Proving Temple's hypothesis for ¹Ag, ³B₃u and ¹B₃u in He₂H₂⁴⁺ (75° rhombus, R = 1.5 bohr)

Two electrons move in the continuum around fixed nuclei: He(1), H(1), He(2) and H(2) go round a rhombus of side R, whose angle at He(1) is 75°, where R = 1.5. In atomic units Ĥ = h₁ + h₂ + 1/r₁₂, with h = −∇²/2 − 2/r_He(1) − 1/r_H(1) − 2/r_He(2) − 1/r_H(2). Energies omit the nuclear repulsion, 4·2/1.5 + 1/1.826 + 4/2.38 ≈ 7.562. The point group is D2h, with He(1) at (1.19, 0, 0), H(1) at (0, 0.91, 0), He(2) at (−1.19, 0, 0) and H(2) at (0, −0.91, 0). In each of the sectors ¹Ag (totally symmetric), ³B₃u (transforming like x) and ¹B₃u, the levels are E₀ ≤ E₁ ≤ …, with each multiplet counted once. How much repulsion must a bound on E₁ keep for Temple's inequality to bound E₀?

Bounds are rounded outwards (lower ones and ρ down, upper ones up). Gaps and widths come from the printed numbers, and the gaps are rounded up.

For a normalized ψ of K symmetrized correlated Gaussians, λ = ⟨Ĥ⟩ is an upper bound and r = (Ĥ − λ)ψ is the residual. If λ < ρ ≤ E₁, then (Ĥ − E₀)(Ĥ − ρ) ≥ 0, which gives Temple's E₀ ≥ λ − ‖r‖²/(ρ − λ). Even with half its kinetic energy, h is certified to stay above −7. So with T the electrons' kinetic energy and any s > 0, Ĥ + c ≥ (T + s)/2 for c = 14 + s/2. Dividing the product by Ĥ + c discounts the residual's short wavelengths, and gives the weighted bound E₀ ≥ λ − μ(ρ + c)/(ρ − λ) for a certified μ ≥ 2⟨r|(T + s)⁻¹|r⟩. Both norms are rounded up far enough to cover the rounding of λ.

The states of h below −0.88 are counted by the eigenvalues above 1 of its Birman–Schwinger kernel. Expanding that in 2024 Sturmians, with a bound on the rest, shows that eigenvalue number 29 is at most 0.97, so there are only 28: 7×ag + 5×b₃u + 5×b₂u + 4×b₁u + 2×b₁g + 2×b₂g + 2×b₃g + au. Gaussian orbitals |i⟩ approximate those, and 2×b₃u + 3×ag + 2×b₂u + b₁u + b₁g + b₂g + b₃g more, marked °, allow for correlation. Bounds on their residuals prove h ≥ Σ eᵢ|i⟩⟨i| − 0.88(1 − P), where P projects on all 39. These are the main ones used below, with their radius about the centre of charge, their mean inverse distance from each kind of centre (which shows where they sit) and their e:

orbital | √⟨r²⟩ | ⟨1/r_He(1)⟩ | ⟨1/r_H(1)⟩ | e
1ag | 1.19 | 1.09 | 0.84 | −4.507
1b₃u | 1.38 | 1.30 | 0.67 | −4.050
2ag | 1.48 | 0.95 | 0.86 | −2.762
3ag | 2.4 | 0.51 | 0.53 | −2.002
2b₃u | 2.8 | 0.51 | 0.40 | −1.704
5ag | 3.3 | 0.43 | 0.38 | −1.311
3b₃u | 2.6 | 0.52 | 0.47 | −1.303
6b₃u° | 2.2 | 1.00 | 0.65 | −0.688
8ag° | 2.6 | 0.77 | 0.64 | −0.644
7b₃u° | 3.0 | 0.95 | 0.51 | −0.281

Without repulsion a configuration has its bare energy, the sum of its e. A state with an electron outside P is only known to lie above −4.507 − 0.88 = −5.387, a ceiling on every bound from these orbitals. Bazley's projection restores part of the repulsion: by Cauchy–Schwarz, 1/r₁₂ is at least the operator that is (Q r₁₂ Q)⁻¹ on a set Q of configurations and 0 elsewhere, so that replacement lowers every level. A bound is set either by an eigenvalue of the matrix inside Q or by something left outside. Q starts from the lowest two configurations. Each later step adds the lowest one outside if that holds the bound down, and otherwise the one that gains most at that step. The first few give a certificate: with their bare energies D on a diagonal and a rounded matrix M ≥ Q r₁₂ Q, completing squares in D + M⁻¹ − x leaves as many negative ones as there are eigenvalues below x. That is done with the exact M⁻¹ and shown rounded, without terms under 0.0005, and rounding M and x can leave it a little below the table's row for the same configurations. The conclusions use each table's last row, and not these short certificates. Each table also shows how far below λ the two bounds on E₀ fall with that ρ, rounded up.

¹Ag has 10·11/2 (ag⊗ag) + 7·8/2 (b₃u⊗b₃u) + 7·8/2 (b₂u⊗b₂u) + 5·6/2 (b₁u⊗b₁u) + 3·4/2 (b₁g⊗b₁g) + 3·4/2 (b₂g⊗b₂g) + 3·4/2 (b₃g⊗b₃g) + 1·2/2 (au⊗au) = 145 configurations. With K = 128 (51 s), λ = −8.2733189, ‖r‖² = 0.153, s = 2, c = 15 and μ = 1.23×10⁻⁵.

added to Q | its bare energy | ρ set by | ρ | ρ − λ | Temple gap | weighted gap
nothing |  | (1b₃u)² | −8.100 | 0.1733189 | 0.883 | 0.0004897
(1ag)² | −4.507 − 4.507 = −9.014 | (1b₃u)² | −8.100 | 0.1733189 | 0.883 | 0.0004897
(1b₃u)² | −4.050 − 4.050 = −8.100 | Q's matrix | −7.396 | 0.8773189 | 0.175 | 0.0001067
(2ag)² | −2.762 − 2.762 = −5.524 | Q's matrix | −7.376 | 0.8973189 | 0.171 | 0.0001046
1b₃u 2b₃u | −4.050 − 1.704 = −5.754 | Q's matrix | −7.364 | 0.9093189 | 0.169 | 0.0001033
1ag 2ag | −4.507 − 2.762 = −7.269 | Q's matrix | −7.357 | 0.9163189 | 0.167 | 0.0001026
1b₃u 7b₃u° | −4.050 − 0.281 = −4.331 | Q's matrix | −7.351 | 0.9223189 | 0.166 | 0.0001021
all 145 |  | Q's matrix | −7.297 | 0.9763189 | 0.157 | 0.0000971

Dropping the repulsion already gives ρ > λ. For the first three, with x = −7.377:

rows of M | rows of M⁻¹, to four decimals | diagonal of D + M⁻¹ − x
1.534  −0.521  −0.064 | 0.7332  0.2321  0.0588 | −0.9038
−0.521  1.717  −0.281 | 0.2321  0.6703  0.1066 | −0.0527
−0.064  −0.281  1.907 | 0.0588  0.1066  0.5421 | 2.3951

The quadratic form is about 2.395(v₃ + 0.025v₁ + 0.044v₂)² − 0.905(v₁ − 0.253v₂)² + 0.0007v₂². Outside Q nothing is below 1ag 2ag at −7.269, so E₁ ≥ −7.377, against the table's −7.376.

³B₃u has 10·7 (ag⊗b₃u) + 7·3 (b₂u⊗b₁g) + 5·3 (b₁u⊗b₂g) + 3·1 (b₃g⊗au) = 109 configurations. With K = 128 (52 s), λ = −8.0537966, ‖r‖² = 0.104, s = 2, c = 15 and μ = 4.36×10⁻⁶.

added to Q | its bare energy | ρ set by | ρ | ρ − λ | Temple gap | weighted gap
nothing |  | 1b₃u 2ag | −6.812 | 1.2417966 | 0.0838 | 0.0000288
1ag 1b₃u | −4.507 − 4.050 = −8.557 | 1b₃u 2ag | −6.812 | 1.2417966 | 0.0838 | 0.0000288
1b₃u 2ag | −4.050 − 2.762 = −6.812 | Q's matrix | −6.312 | 1.7417966 | 0.0598 | 0.0000218
2ag 2b₃u | −2.762 − 1.704 = −4.466 | Q's matrix | −6.305 | 1.7487966 | 0.0595 | 0.0000217
2ag 3b₃u | −2.762 − 1.303 = −4.065 | Q's matrix | −6.300 | 1.7537966 | 0.0593 | 0.0000217
2ag 6b₃u° | −2.762 − 0.688 = −3.450 | Q's matrix | −6.294 | 1.7597966 | 0.0591 | 0.0000216
1b₃u 5ag | −4.050 − 1.311 = −5.361 | Q's matrix | −6.290 | 1.7637966 | 0.0590 | 0.0000216
all 109 |  | Q's matrix | −6.261 | 1.7927966 | 0.0581 | 0.0000213

Dropping the repulsion already gives ρ > λ. For the first three, with x = −6.308:

rows of M | rows of M⁻¹, to four decimals | diagonal of D + M⁻¹ − x
2.18  −0.44  −0.02 | 0.4794  0.1016  0.0140 | −1.7696
−0.44  2.12  −0.32 | 0.1016  0.5009  0.0539 | −0.0031
−0.02  −0.32  3.01 | 0.0140  0.0539  0.3381 | 2.1801

The quadratic form is about 2.180(v₃ + 0.006v₁ + 0.025v₂)² − 1.770(v₁ − 0.057v₂)² + 0.0014v₂². Outside Q nothing is below 1ag 2b₃u at −6.211, so E₁ ≥ −6.308, against the table's −6.305.

¹B₃u has 10·7 (ag⊗b₃u) + 7·3 (b₂u⊗b₁g) + 5·3 (b₁u⊗b₂g) + 3·1 (b₃g⊗au) = 109 configurations. With K = 128 (52 s), λ = −7.4836277, ‖r‖² = 0.164, s = 5, c = 16.5 and μ = 1.27×10⁻⁵.

added to Q | its bare energy | ρ set by | ρ | ρ − λ | Temple gap | weighted gap
nothing |  | 1b₃u 2ag | −6.812 | 0.6716277 | 0.245 | 0.0001832
1ag 1b₃u | −4.507 − 4.050 = −8.557 | 1b₃u 2ag | −6.812 | 0.6716277 | 0.245 | 0.0001832
1b₃u 2ag | −4.050 − 2.762 = −6.812 | 1ag 2b₃u | −6.211 | 1.2726277 | 0.129 | 0.0001027
1ag 2b₃u | −4.507 − 1.704 = −6.211 | Q's matrix | −6.107 | 1.3766277 | 0.120 | 0.0000959
1b₃u 5ag | −4.050 − 1.311 = −5.361 | Q's matrix | −6.093 | 1.3906277 | 0.118 | 0.0000951
1b₃u 8ag° | −4.050 − 0.644 = −4.694 | Q's matrix | −6.081 | 1.4026277 | 0.117 | 0.0000944
1ag 6b₃u° | −4.507 − 0.688 = −5.195 | Q's matrix | −6.068 | 1.4156277 | 0.116 | 0.0000936
all 109 |  | Q's matrix | −6.016 | 1.4676277 | 0.112 | 0.0000908

Dropping the repulsion already gives ρ > λ. For the first three, with x = −6.108:

rows of M | rows of M⁻¹, to four decimals | diagonal of D + M⁻¹ − x
1.123  −0.309  −0.241 | 0.9561  0.1832  0.0710 | −1.4929
−0.309  1.551  0.160 | 0.1832  0.6836  −0.0230 | −0.0204
−0.241  0.160  2.832 | 0.0710  −0.0230  0.3605 | 0.2575

The quadratic form is about −1.493(v₁ − 0.123v₂ − 0.048v₃)² + 0.261(v₃ − 0.055v₂)² + 0.0013v₂². Outside Q nothing is below 1b₃u 3ag at −6.052, so E₁ ≥ −6.108, against the table's −6.107.

Below, E₀ is enclosed by λ and the smallest gap. Separate Ritz calculations bound E₁ from above. The width of E₀'s enclosure is given relative to the ionization energy (the ion's ground energy, from a separate trial function, less this level's upper bound: −4.505 + 8.273 = 3.768 for ¹Ag, −4.505 + 8.053 = 3.548 for ³B₃u, −4.505 + 7.483 = 2.978 for ¹B₃u).

sector | leading configurations of E₀ → E₁ (uncertified) | E₀ | width | E₁ | E₁ − E₀
¹Ag | (1ag)² (90%) → (1b₃u)² (79%) | [−8.2734160, −8.2733189] | 0.0026% | [−7.297, −7.243] | [0.976, 1.031]
³B₃u | 1ag 1b₃u (99%) → 1b₃u 2ag (98%) | [−8.0538179, −8.0537966] | 0.00060% | [−6.261, −6.247] | [1.792, 1.807]
¹B₃u | 1ag 1b₃u (94%) → 1b₃u 2ag (88%) | [−7.4837185, −7.4836277] | 0.0030% | [−6.016, −5.940] | [1.467, 1.544]

The second Ritz value of ψ's Gaussians, −6.239 in ³B₃u and −5.928 in ¹B₃u, is above E₁ and would be a false ρ. The lowest triplet is ³B₃u, as the same methods give ³B₂u ≥ −6.899, ³Ag ≥ −6.666, ³B₁u ≥ −6.461 and at least −6.440 in every other sector.